Casimir bounds for Ni₁₀Gd₂ as a 3×4 grid

Sites 1, 2, 3, 4, 6, 7, 9, 10, 11, 12 are Ni²⁺ (s = 1); sites 5, 8 are Gd³⁺ (s = 7/2). H = Σ J Sᵢ·Sⱼ over 17 bonds (model values, cm⁻¹):
J = 10 on 1–2, 2–3, 2–6, 3–4, 3–7, 6–7, 6–10, 7–11, 9–10, 10–11, 11–12
J = −2 on 1–5, 4–8, 5–6, 5–9, 7–8, 8–12
Bound E₀, the lowest of its 3,779,136 energies, by splitting H into solvable pieces.

Bounds are rounded outwards (lower ones down, upper ones up). Gaps, the slack and its shares come from the printed numbers.

If H is a sum of pieces, E₀ is at least the sum of their lowest eigenvalues. S(A) sums the spins on the sites A, so S(A)² = Σ s(s+1) + 2Σ Sᵢ·Sⱼ. Two such spins of sizes a and b, coupled to c (written a ⊗ b → c), have S(A)·S(B) = [c(c+1) − a(a+1) − b(b+1)]/2. Images are under the 4 symmetries generated by (1 4)(2 3)(5 8)(6 7)(9 12)(10 11) and (1 9)(2 10)(3 11)(4 12).

Minimizing each bond, E₀ ≥ −11×10×1×(1 + 1) − 6×2×1×(7/2) = −262. That would need S₂·S(1,3,6) = −3×2 = −6, below its minimum −4.

A star is a site with some of its neighbours. A linear program shares the couplings among stars:
  5 S₂·S(1,3,6) ≥ −5×1×(3 + 1) = −20; likewise S₃·S(2,4,7), S₁₀·S(6,9,11) and S₁₁·S(7,10,12)
  5 S₂·S(1,6) ≥ −5×1×(2 + 1) = −15; likewise S₃·S(4,7), S₁₀·S(6,9) and S₁₁·S(7,12)
  −2 S₁·S₅ ≥ −2×1×(7/2) = −7; likewise S₄·S₈, S₅·S₉ and S₈·S₁₂
  −2 S₅·S₆ ≥ −2×(7/2)×1 = −7; likewise S₇·S₈
  10 S₆·S₇ ≥ −10×1×(1 + 1) = −20
Pairs in several pieces get their full J: 2×5 = 10 on 1–2, 2–3, 2–6 (and pairs equivalent by symmetry). So E₀ ≥ −4×20 − 4×15 − 4×7 − 2×7 − 20 = −202. Bicliques such as S(1,6)·S(2,5) gain nothing.

Any state's mean energy bounds E₀ from above. A collinear state with 2, 4, 7, 8, 10, 12 down satisfies every bond and gives −11×10 − 6×7 = −152. In a coupled state Sᵢ acts as gᵢS(A) (projection theorem), with g = 1 at first. Joining A to B adds the energy K times the product S(A)·S(B), where K = Σ J gᵢgⱼ over the bonds between them:
  Align S(1,3,6) to 3: g = 1/3.
  Align S(4,8) to 9/2: g = 2/9 for s = 1 and 7/9 for s = 7/2, inner bonds −2×3.5 = −7.
  Align S(5,9) to 9/2: g = 2/9 for s = 1 and 7/9 for s = 7/2, inner bonds −2×3.5 = −7.
  Align S(7,10,12) to 3: g = 1/3.
  S(7,10,12) with S₁₁, 3 ⊗ 1 → 2: product (6 − 12 − 2)/2 = −4, K = 3×10×(1/3) = 10, energy −40; g scales by (12 − 4)/6 = 4/3 and −1/3.
  S(4,8) with S(7,10,11,12), 9/2 ⊗ 2 → 13/2: product (48.75 − 24.75 − 6)/2 = 9, K = −2×2×(4/9)×(7/9) = −112/81, energy −112/9; g scales by (24.75 + 9)/48.75 = 9/13 and 4/13.
  S(4,7,8,10,11,12) with S(5,9), 13/2 ⊗ 9/2 → 2: product (6 − 48.75 − 24.75)/2 = −33.75, K = 10×(16/117)×(2/9) = 320/1053, energy −400/39; g scales by (48.75 − 33.75)/6 = 5/2 and −3/2.
  S(1,3,6) with S₂, 3 ⊗ 1 → 2: product (6 − 12 − 2)/2 = −4, K = 3×10×(1/3) = 10, energy −40; g scales by (12 − 4)/6 = 4/3 and −1/3.
  S(1,2,3,6) with S(4,5,7…12), 2 ⊗ 2 → 0: product (0 − 6 − 6)/2 = −6, K = −2×2×(−7/6)×(4/9) + 10×(5/13)×(4/9) + 3×10×(40/117)×(4/9) = 976/117, energy −1952/39.
So E₀ ≤ −2×7 − 2×40 − 112/9 − 400/39 − 1952/39 < −166.75, with S = 0.

method | certified E₀ | relative gap to −179.03
17 bonds | ≥ −262.00 | 46%
+ 50 stars | ≥ −202.00 | 13%
+ 6 bicliques | ≥ −202.00 | 13%
+ mixtures of S(A)², S(B)², S(A)·S(B) on pairs, ≤ 6 connected sites, stars or bicliques (0.1 s) | ≥ −202.00 | 13%
SDP, ⟨O†O⟩ ≥ 0 for O linear in the spins (22 moments, <0.1 s) | ≥ −287.35 | 61%
SDP, O quadratic (621 moments, 0.7 s) | ≥ −179.90 | 0.49%
collinear | ≤ −152.00 | 15%
coupled | ≤ −166.75 | 6.9%
matrix-product state (80 multiplets kept, S = 0, 1 s) | ≤ −179.03 | 0

Uncertified ⟨Sᵢ·Sⱼ⟩, averaged over images, in the matrix-product state (coupled state in brackets): −1.41 (−1.18) on 1–2, 3.26 (3.31) on 1–5, −1.19 (−1.33) on 2–3, −1.19 (−1.12) on 2–6, 3.18 (3.11) on 5–6, −1.25 (−0.91) on 6–7. The last split's slack, −179.03 + 202 = 22.97, divides among its pieces by how far their means in that state (from unrounded correlations) exceed their minima:
piece | mean | minimum | share with images
5 S₂·S(1,6) | −13.0 | −15 | 35%
10 S₆·S₇ | −12.45 | −20 | 33%
5 S₂·S(1,3,6) | −18.94 | −20 | 18%
−2 S₁·S₅ | −6.52 | −7 | 8%
−2 S₅·S₆ | −6.36 | −7 | 6%